Onsager's bound for Hs³¹⁺

In atomic units and in the continuum, 77 electrons around a fixed charge 108 have H = Σ (pᵢ²/2 − 108/rᵢ) + Σ 1/rᵢⱼ, with 2926 pairs. Bound the lowest energy E.

Final and intermediate bounds are rounded outwards (lower ones down, upper ones up), with their coefficients rounded in the safe direction. Gaps and percentages come from the printed numbers.

1. Bare shells. The repulsion is positive and can be dropped. The levels −5832/n², with 2n² places each, fill as 2, 8, 18, 32, 17, so E ≥ −5832·(2 + 8/4 + 18/9 + 32/16 + 17/25) ≥ −50630.

2. Screened shells. Let v = δ/(e^(δr) − 1). Lowering the centrifugal 1/r² to v² + δv makes −108v solvable (Eckart), with levels −(108/n − nδ/2)²/2 for all ℓ < n. Once n²δ ≥ 216 a level counts as 0, which is higher. Their filled sum is at least
S = −(108 − δ/2)² − 4(54 − δ)² − 9(36 − 3δ/2)² − 16(27 − 2δ)² = −46656 + 3240δ − 177δ²/2, if δ ≥ 8.64, which unbinds n = 5 and leaves 17 of the 77 at zero energy.
A cloud with potential Q(1/r − v) turns p²/2 − 108/r into Q/108 of the screened operator plus 1 − Q/108 of the bare one, and each is filled separately.

3. Onsager's inequality. The kernel (1 − e^(−μr))/r < 1/r is positive definite, and completing its square about a potential u(r)/r with u(0) = 0 gives Σ 1/rᵢⱼ ≥ Σ u(rᵢ)/rᵢ − ½∫(u′² + u″²/μ²)dr − 77μ/2. For u = Q(1 − rv) the integral term is Q²(δ + δ³/(5μ²))(15 − π²)/36, and (15 − π²)/36 < 1/7. The best μ/δ is near (4Q²/2695)^(1/3). Here and below, the rows show the best Q from a scan of integers, and a few others.
Q = 38, μ = 1.3δ: E ≥ (19/54)S − (35/54)·50630 − (1444/7 + 1444/(35·1.3²) + 77·1.3/2)δ ≥ −49240 + 859.2δ − 31.14δ², at least −43320 for δ = 14.
Q = 57, μ = 1.7δ: E ≥ (19/36)S − (17/36)·50630 − (3249/7 + 3249/(35·1.7²) + 77·1.7/2)δ ≥ −48540 + 1148δ − 46.71δ², at least −41500 for δ = 12.
Q = 77, μ = 2.1δ: E ≥ (77/108)S − (31/108)·50630 − (5929/7 + 5929/(35·2.1²) + 77·2.1/2)δ ≥ −47800 + 1343δ − 63.10δ², at least −40670 for δ = 11.
Q = 86, μ = 2.2δ: E ≥ (43/54)S − (11/54)·50630 − (7396/7 + 7396/(35·2.2²) + 77·2.2/2)δ ≥ −47470 + 1395δ − 70.48δ², at least −40570 for δ = 9.9.

4. A trial state. For this bound, take the filling 1s² 2p⁶ 2s² 3d¹⁰ 3s² 3p⁶ 4f¹⁴ 4s² 4p⁶ 4d¹⁰ 5g¹⁷, which needn't be the atom's own. Average over determinants and drop exchange. By Newton's theorem each pair repels by at most ⟨1/r⟩ of its later member, so each subshell sees a point charge Z* and can be hydrogenic. Within a nodeless one there is a further factor 1 − C(4n, 2n)/16ⁿ, at most 5/8 for 1s, 0.73 for 2p, 0.78 for 3d, 0.81 for 4f and 0.83 for 5g. Some combination of hydrogenic 3d and 4d is orthogonal to the 3d already chosen, and serves as 4d with energy at most −Z*²/32; likewise for 2s, 3s, 3p, 4s and 4p.
1s²: Z* = 108 − 5/16 = 107.6875, energy −2·107.6875²/2 ≤ −11596
2p⁶: Z* = 108 − 2 − 2.5·0.73 = 104.175, energy −6·104.175²/8 ≤ −8139
2s²: Z* = 108 − 8 − 0.5 = 99.5, energy −2·99.5²/8 ≤ −2475
3d¹⁰: Z* = 108 − 10 − 4.5·0.78 = 94.49, energy −10·94.49²/18 ≤ −4960
3s²: Z* = 108 − 20 − 0.5 = 87.5, energy −2·87.5²/18 ≤ −850
3p⁶: Z* = 108 − 22 − 2.5 = 83.5, energy −6·83.5²/18 ≤ −2324
4f¹⁴: Z* = 108 − 28 − 6.5·0.81 = 74.735, energy −14·74.735²/32 ≤ −2443
4s²: Z* = 108 − 42 − 0.5 = 65.5, energy −2·65.5²/32 ≤ −268
4p⁶: Z* = 108 − 44 − 2.5 = 61.5, energy −6·61.5²/32 ≤ −709
4d¹⁰: Z* = 108 − 50 − 4.5 = 53.5, energy −10·53.5²/32 ≤ −894
5g¹⁷: Z* = 108 − 60 − 8·0.83 = 41.36, energy −17·41.36²/50 ≤ −581
The sum is −35239, and rounding up, E ≤ −35230.

Result: −40570 ≤ E ≤ −35230. Relative to the trial state's total binding, 35230, the gaps are 43.7% (no repulsion) and 15.2% (Onsager). Screening with Q = 86 closes 65.3% of the first gap.

Uncertified slack: at Q = 86 and δ = 9.9 the true one-particle levels are 1s² −5416, 2s² −1071, 2p⁶ −1065, 3s² −309, 3p⁶ −303, 3d¹⁰ −291, 4s² −91, 4p⁶ −86, 4d¹⁰ −76, 4f¹⁴ −60, 5s² −31, 5p⁶ −29, 5d⁹ −24. They sum to about −27460, against (43/54)S − (11/54)·50630 ≈ −28831, so step 2 loses 1371. A numerical mean field with exchange gives −37157, which is 1927 below the trial bound. That leaves 2042 of the gap 5340 to Onsager's step and that estimate's own error.

Second case. Onsager's bound for Og⁴¹⁺. 77 electrons around a fixed charge 118 have H = Σ (pᵢ²/2 − 118/rᵢ) + Σ 1/rᵢⱼ, with 2926 pairs.

1. Bare shells. The levels −6962/n², with 2n² places each, fill as 2, 8, 18, 32, 17, so E ≥ −6962·(2 + 8/4 + 18/9 + 32/16 + 17/25) ≥ −60440.

2. Screened shells. Their filled sum is at least
S = −(118 − δ/2)² − 4(59 − δ)² − 9(118/3 − 3δ/2)² − 16(59/2 − 2δ)² = −55696 + 3540δ − 177δ²/2, if δ ≥ 9.44, which unbinds n = 5 and leaves 17 of the 77 at zero energy.

3. Onsager's inequality. The kernel (1 − e^(−μr))/r < 1/r is positive definite, and completing its square about a potential u(r)/r with u(0) = 0 gives Σ 1/rᵢⱼ ≥ Σ u(rᵢ)/rᵢ − ½∫(u′² + u″²/μ²)dr − 77μ/2. The best μ/δ is near (4Q²/2695)^(1/3).
Q = 38, μ = 1.3δ: E ≥ (19/59)S − (40/59)·60440 − (1444/7 + 1444/(35·1.3²) + 77·1.3/2)δ ≥ −58920 + 859.2δ − 28.5δ², at least −52450 for δ = 15.
Q = 57, μ = 1.7δ: E ≥ (57/118)S − (61/118)·60440 − (3249/7 + 3249/(35·1.7²) + 77·1.7/2)δ ≥ −58150 + 1148δ − 42.75δ², at least −50460 for δ = 13.
Q = 77, μ = 2.1δ: E ≥ (77/118)S − (41/118)·60440 − (5929/7 + 5929/(35·2.1²) + 77·2.1/2)δ ≥ −57350 + 1343δ − 57.75δ², at least −49550 for δ = 12.
Q = 86, μ = 2.2δ: E ≥ (43/59)S − (16/59)·60440 − (7396/7 + 7396/(35·2.2²) + 77·2.2/2)δ ≥ −56990 + 1395δ − 64.5δ², at least −49450 for δ = 11.

4. A trial state.
1s²: Z* = 118 − 5/16 = 117.6875, energy −2·117.6875²/2 ≤ −13850
2p⁶: Z* = 118 − 2 − 2.5·0.73 = 114.175, energy −6·114.175²/8 ≤ −9776
2s²: Z* = 118 − 8 − 0.5 = 109.5, energy −2·109.5²/8 ≤ −2997
3d¹⁰: Z* = 118 − 10 − 4.5·0.78 = 104.49, energy −10·104.49²/18 ≤ −6065
3s²: Z* = 118 − 20 − 0.5 = 97.5, energy −2·97.5²/18 ≤ −1056
3p⁶: Z* = 118 − 22 − 2.5 = 93.5, energy −6·93.5²/18 ≤ −2914
4f¹⁴: Z* = 118 − 28 − 6.5·0.81 = 84.735, energy −14·84.735²/32 ≤ −3141
4s²: Z* = 118 − 42 − 0.5 = 75.5, energy −2·75.5²/32 ≤ −356
4p⁶: Z* = 118 − 44 − 2.5 = 71.5, energy −6·71.5²/32 ≤ −958
4d¹⁰: Z* = 118 − 50 − 4.5 = 63.5, energy −10·63.5²/32 ≤ −1260
5g¹⁷: Z* = 118 − 60 − 8·0.83 = 51.36, energy −17·51.36²/50 ≤ −896
The sum is −43269, and rounding up, E ≤ −43260.

Result: −49450 ≤ E ≤ −43260. Relative to the trial state's total binding, 43260, the gaps are 39.7% (no repulsion) and 14.3% (Onsager). Screening with Q = 86 closes 64.0% of the first gap.

Uncertified slack: at Q = 86 and δ = 11 the true one-particle levels are 1s² −6500, 2s² −1312, 2p⁶ −1304, 3s² −399, 3p⁶ −392, 3d¹⁰ −378, 4s² −132, 4p⁶ −127, 4d¹⁰ −116, 4f¹⁴ −98, 5s² −53, 5p⁶ −50, 5d⁹ −44. They sum to about −34738, against (43/59)S − (16/59)·60440 ≈ −36407, so step 2 loses 1669. A numerical mean field with exchange gives −45510, which is 2250 below the trial bound. That leaves 2271 of the gap 6190 to Onsager's step and that estimate's own error.